Five neutrons in the 1g9/2 shell with pairing and a quadrupole force: bounds on the lowest I = 15/2 level

Five neutrons occupy one j = 9/2 orbit, a finite basis of 10 states, as in the simplest model of ²¹³Pb on a ²⁰⁸Pb core. In MeV,
H = −2 n₀ − 0.65 n₂ − 0.02 n₄ + 0.48 n₆ + 0.18 n₈,
where n_J counts the pairs of angular momentum J = 0, 2, …, 8. The pair energies are those of a quadrupole–quadrupole attraction, rounded, with a further 1 MeV of attraction for J = 0. Bound E, the lowest of the two levels with total spin I = 15/2.

Bounds are rounded outwards (lower ones down, upper ones up), and the certificate's collected terms down. Gaps and percentages come from the printed numbers.

⟨H⟩ depends only on the mean n_J ≥ 0, so minimizing it under any conditions that every state obeys bounds E from below. There are 5·4/2 = 10 pairs, so E ≥ 10·(−2) = −20. Written as a sum over pairs, I² fixes X = 6 n₂ + 20 n₄ + 42 n₆ + 72 n₈ at I(I + 1) + 5·3·j(j + 1) = 255/4 + 1485/4 = 435. These sum rules give −6.83, at n₀ = 95/24 and n₈ = 145/24.

The square of the rank-k multipole operator (k = 2, …, 9) can't be negative. Recoupled into pairs, it is G_k = 5 + 2 Σ R_k(J) n_J ≥ 0, with R_k(J) = −10{9/2 9/2 J; 9/2 9/2 k} (a 6j symbol). With v particles unpaired (the seniority), the quasi-spin Casimir gives n₀ = (5 − v)(7 − v)/20. The levels divide into 1 with v = 3 and 1 with v = 5, so n₀ ≤ 2/5.

Of these 9 inequalities the minimum violates five. Each step imposes the violated one that raises the bound most. Only the closest runners-up are named, and bounds come from the unrounded minima.
1. G₃ = 5 − (858 n₀ + 299 n₂ − 347 n₄ − 160 n₆ + 420 n₈)/429 is −8.83 there. Imposing G₃ ≥ 0 gives E ≥ −2.03, at n₀ ≈ 1.433, n₄ ≈ 3.497 and n₈ ≈ 5.070. In its place, n₀ ≤ 2/5 would give −2.30, G₉ (which was −2.9) would give −3.47 and G₅ (which was −5.8) would give −4.07.
2. Imposing n₀ ≤ 2/5 gives E ≥ −1.11, at n₀ = 2/5, n₂ ≈ 1.82, n₄ ≈ 2.62 and n₈ ≈ 5.16. In its place, G₅ (which was −0.14) would give −1.99.
3. G₄ = 5 + (2574 n₀ + 39 n₂ − 1051 n₄ + 984 n₆ − 1116 n₈)/1287 is −0.76 there. Imposing G₄ ≥ 0 gives E ≥ −0.97, at n₀ = 2/5, n₂ ≈ 1.89, n₄ ≈ 2.28, n₆ ≈ 0.439 and n₈ ≈ 5.00.
Now all 9 hold. For a certificate, subtract the conditions with rounded multipliers, collect terms, and give all 10 pairs the lowest coefficient:
H ≥ H − 0.368 G₃ − 1.14 (2/5 − n₀) − 0.186 G₄ − 0.0167 (X − 435)
≥ 4.0385 − 0.4960 n₀ − 0.4994 n₂ − 0.4998 n₄ − 0.5009 n₆ − 0.5009 n₈
≥ 4.0385 − 10·0.5009 ≥ −0.98. The unrounded certificate, which isn't printed, proves the stronger −0.97.
Leaving out one group at a time, the linear program falls to −2.30 without the odd-rank G_k, to −1.99 without seniority and to −1.11 without the even-rank G_k.

Trial states in this sector bound E from above. The best I = 15/2 vector in 7 determinants (7 ms), with n_J ≈ 0.40, 0.45, 3.18, 2.03, 3.94, gives E ≤ 0.53. (The state of seniority 3 does as well, to two decimals.) (A state of greatest G₂ does as well, to two decimals.) The best vector's excess of 1.51 MeV over −0.98 comes from the certificate's terms (multiplier times value in the unrounded state), led by 0.368·3.36 for G₃ (82%) and 0.186·1.35 for G₄ (17%). The other 1% is rounding and smaller terms.

For O of the form a†a†a† (T1) or a†a†a (T2), the three-body terms of O†O + OO† ≥ 0 cancel, which leaves 22 matrix conditions on the n_J, of size ≤ 5. Step 3 violates ten, above all T2 at rank 3/2. That one implies 108 n₀ + 18 n₂ + 15 n₄ + 233 n₆ − 123 n₈ ≥ 0, where step 3 has −401, and this cut alone gives −0.49. With all 22, a minimum (uncertified) has n_J ≈ 0.40, 1.64, 1.69, 2.01, 4.26.
conditions | E ≥ | gap | time
sum rules | −6.83 | 297% | <1 ms
linear program | −0.97 | 60% | <1 ms
+ T1 | −0.37 | 36% | 20 ms
+ T2 | −0.17 | 28% | 40 ms
Gaps to the upper bound are shares of the 2.48 MeV spread of the pair energies. So −0.17 ≤ E ≤ 0.53 MeV, with the lower bound from the T2 row, whose own certificate isn't printed.

Adding ⟨H⟩ ≤ 0.53 and extremizing each n_J encloses its mean in the true lowest state.
J | linear program | + T1, T2
0 | 0.00 to 0.40 | 0.00 to 0.40
2 | 0.00 to 2.88 | 0.38 to 2.19
4 | 0.00 to 4.11 | 1.18 to 3.38
6 | 0.43 to 4.07 | 1.79 to 3.38
8 | 3.46 to 5.00 | 3.62 to 4.28